Diffusion coefficient of a lattice gas whose particles have two internal states

Each site of an infinite chain is empty (0) or holds one particle, in state X or Y. Strings of adjacent sites change at these rates:
X0 ⇌ 0X: 2 both ways
X ⇌ Y: 1/2 forward, 1 back
In equilibrium the sites are independent, and 0, X, Y have probabilities 1/4, 1/2, 1/4. Particles are conserved, so there is no gap: if nothing else is conserved, hydrodynamics predicts that a wave of small wave number k relaxes at the rate Dk². Bound the Green–Kubo coefficient D.

Bounds are rounded outwards (lower ones down, upper ones up). Percentages come from the printed bounds, and the one after “at least” is rounded down.

The density is 3/4, and the particle number's variance per site is χ = 3/16. By the Varadhan–Spohn formula, Dχ is the infimum of ΣPc(d + δG)². The sum is over the forward moves, of probability P, rate c and particle displacement d, and δG is the change in any weighted count G of local patterns. G = 0 gives Dχ ≤ (1/8)(2) = 1/4, so D ≤ 4/3.

Upper bounds. Let N count a pattern, with * for any site. Scaling one count optimally removes b²/A, where b = ΣPc·d·δG and A = ΣPc·δG². For G = N(XY) − N(YX), the flux Pc splits by (d, δG), apart from (0, 0), as (0, −1): 3/64, (0, 1): 3/64, (1, 0): 9/64, (1, 1): 3/32, (1, 2): 1/64. The distinct gains from a pattern of up to 3 sites that contains no 0, alone or less its mirror image:
G | b | A | D ≤
N(XY) | 1/16 | 3/16 | 1.223
N(XXY) | 1/32 | 7/64 | 1.286
N(XYY) | 1/64 | 19/256 | 1.316
N(XY) − N(YX) | 1/8 | 1/4 | 1.000
N(XXY) − N(YXX) | 1/16 | 5/32 | 1.200
N(XYY) − N(YYX) | 1/32 | 5/64 | 1.267
Together, N(XY) − N(YX), N(X*Y) − N(Y*X) and N(XYY) − N(YYX) have A = [[32,−12,8], [−12,36,3], [8,3,10]]/128 and b = (1/8, 0, 1/32). The weights −A⁻¹b = (−5/8, −2/9, 1/6) remove b·A⁻¹b, and give D ≤ 0.9445.

Lower bounds. Take other reversible rates a, of either sign, on the same moves, such that forward minus backward rates in a window equal h(window less its last site) − h(window less its first). Then ΣPa·δG = 0 for every G, and Cauchy–Schwarz gives Dχ ≥ (ΣPad)²/Σ(Pa²/c).
With each rule padded to 3 sites (an odd extra site goes on the right), take a = 3 for X00→0X0, 3 for X0X→0XX, 3 for X0Y→0XY, 1 for 0XX→0YX, 1 for 0XY→0YY, −1 for XX0→XY0, −1 for YX0→YY0, and otherwise 0. Then h = 3[X*] − [XX] − [XY] + 2[YX] + 2[YY], where brackets test a pattern. So Dχ ≥ (3/8)²/(15/16), and D ≥ 4/5.
With each rule padded to 4 sites (an odd extra site goes on the right), take a = 39 for 0X00→00X0, 39 for 0X0X→00XX, 39 for 0X0Y→00XY, 44 for XX00→X0X0, 44 for XX0X→X0XX, 44 for XX0Y→X0XY, 29 for YX00→Y0X0, 29 for YX0X→Y0XX, 29 for YX0Y→Y0XY, 5 for 0X0X→0Y0X, 9 for 0XX0→0YX0, 13 for 0XXX→0YXX, 13 for 0XXY→0YXY, 11 for 0XY0→0YY0, 13 for 0XYX→0YYX, 13 for 0XYY→0YYY, −14 for XX00→XY00, −9 for XX0X→XY0X, −14 for XX0Y→XY0Y, −4 for XXX0→XYX0, −2 for XXY0→XYY0, −11 for YX00→YY00, −6 for YX0X→YY0X, −11 for YX0Y→YY0Y, −4 for YXX0→YYX0, −2 for YXY0→YYY0, and otherwise 0. Then h = 39[*X*] − 5[X*X] − 9[XX*] + [XXX] − 4[XXY] + 28[XY*] + 3[XYX] − 2[XYY] + 10[Y*X] − 21[YX*] − 2[YXX] + 8[YXY] + 22[YY*] − 6[YYX] + 4[YYY]. So Dχ ≥ (39/8)²/(4809/32), and D ≥ 0.8434.

Optimizing over all patterns, or all such rates, within a window:
sites | independent choices of a | D ≥ | D ≤ | seconds
2 | 0 | none | 1.000 | <0.01
3 | 2 | 0.8000 | 0.9444 | 0.01
4 | 5 | 0.8435 | 0.9355 | 0.05
5 | 17 | 0.9155 | 0.9343 | 0.6
6 | 50 | 0.9226 | – | 0.6

So 0.9226 ≤ D ≤ 0.9343, a width of 1.3% of the upper bound. The uncorrelated estimate G = 0 is too high by at least 42%. With the same rates at other densities (a on 5 sites, G on 4):
density | bound from G = 0 | D ≥ | D ≤
1/4 | 1.334 | 1.164 | 1.180
1/2 | 1.334 | 1.028 | 1.049
9/10 | 1.334 | 0.8569 | 0.8756
27/28 | 1.334 | 0.8335 | 0.8514